Sturm sequences for eleven bosons that pair into molecules

Atoms a and molecules b are bosons with a†a + 2b†b = 11, and H = Ub†²b² + δb†b + g(b†a² + h.c.). Enclose the two lowest levels E₀ and E₁ for
  (a) U = −2, δ = 4, g = 1
  (b) U = −1, δ = 1, g = 2
  (c) U = −1, δ = −1, g = 1
  (d) U = −2, δ = −6, g = 3

Bounds are rounded outwards (lower ones down, upper ones up), and square roots are rounded up. Percentages come from the rounded numbers as printed, and are rounded up.

(a) In the states with k molecules, for k = 0 to 5, H is tridiagonal, and the squared element from k to k + 1 is cₖ = g²(k + 1)(11 − 2k)(10 − 2k). The diagonal is d = (0, 4, 4, 0, −8, −20), and c = (110, 144, 126, 80, 30). With √c ≤ (10.5, 12, 11.3, 9, 5.5), Gershgorin gives E₀ ≥ −25.5. Gaussian elimination writes H − E as a sum of squares, weighted by the pivots q₀ = d₀ − E and qₖ₊₁ = dₖ₊₁ − E − cₖ/qₖ. By Sylvester's law of inertia, as many are negative as there are levels below E. They are exact fractions, shown rounded:
E | pivots (rounded) | levels below E
−23 | 23.00, 22.22, 20.52, 16.86, 10.25, 0.07 | 0
−22.9 | 22.90, 22.10, 20.38, 16.72, 10.11, −0.07 | 1
−16.7 | 16.70, 14.11, 10.50, 4.70, −8.33, 0.30 | 1
−16.6 | 16.60, 13.97, 10.29, 4.36, −9.75, −0.32 | 2
So −23 < E₀ < −22.9 and −16.7 < E₁ < −16.6. E₁ − E₀ is 6.3 to within 1.6%.

(b) The diagonal is d = (0, 1, 0, −3, −8, −15), and c = (440, 576, 504, 320, 120). With √c ≤ (21, 24, 22.5, 17.9, 11), Gershgorin gives E₀ ≥ −46.5.
E | pivots (rounded) | levels below E
−39.8 | 39.80, 29.74, 20.44, 12.14, 5.43, 2.72 | 0
−39.7 | 39.70, 29.62, 20.25, 11.81, 4.61, −1.32 | 1
−26.4 | 26.40, 10.73, −27.26, 41.89, 10.76, 0.25 | 1
−26.3 | 26.30, 10.57, −28.19, 41.18, 10.53, −0.10 | 2
So −39.8 < E₀ < −39.7 and −26.4 < E₁ < −26.3. E₁ − E₀ is 13.4 to within 0.8%.

(c) The diagonal is d = (0, −1, −4, −9, −16, −25), and c = (110, 144, 126, 80, 30). With √c ≤ (10.5, 12, 11.3, 9, 5.5), Gershgorin gives E₀ ≥ −30.5.
E | pivots (rounded) | levels below E
−29.2 | 29.20, 24.43, 19.31, 13.67, 7.35, 0.12 | 0
−29.1 | 29.10, 24.32, 19.18, 13.53, 7.19, −0.07 | 1
−23.4 | 23.40, 17.70, 11.26, 3.21, −17.49, 0.12 | 1
−23.3 | 23.30, 17.58, 11.11, 2.96, −19.75, −0.18 | 2
So −29.2 < E₀ < −29.1 and −23.4 < E₁ < −23.3. E₁ − E₀ is 5.8 to within 1.8%.

(d) The diagonal is d = (0, −6, −16, −30, −48, −70), and c = (990, 1296, 1134, 720, 270). With √c ≤ (31.5, 36, 33.7, 26.9, 16.5), Gershgorin gives E₀ ≥ −91.4.
E | pivots (rounded) | levels below E
−86.1 | 86.10, 68.60, 51.21, 33.96, 16.90, 0.12 | 0
−86 | 86.00, 68.49, 51.08, 33.80, 16.70, −0.17 | 1
−70.1 | 70.10, 49.98, 28.17, −0.16, 4575.85, 0.04 | 1
−70 | 70.00, 49.86, 28.01, −0.49, 1486.27, −0.18 | 2
So −86.1 < E₀ < −86 and −70.1 < E₁ < −70. E₁ − E₀ is 16 to within 0.7%.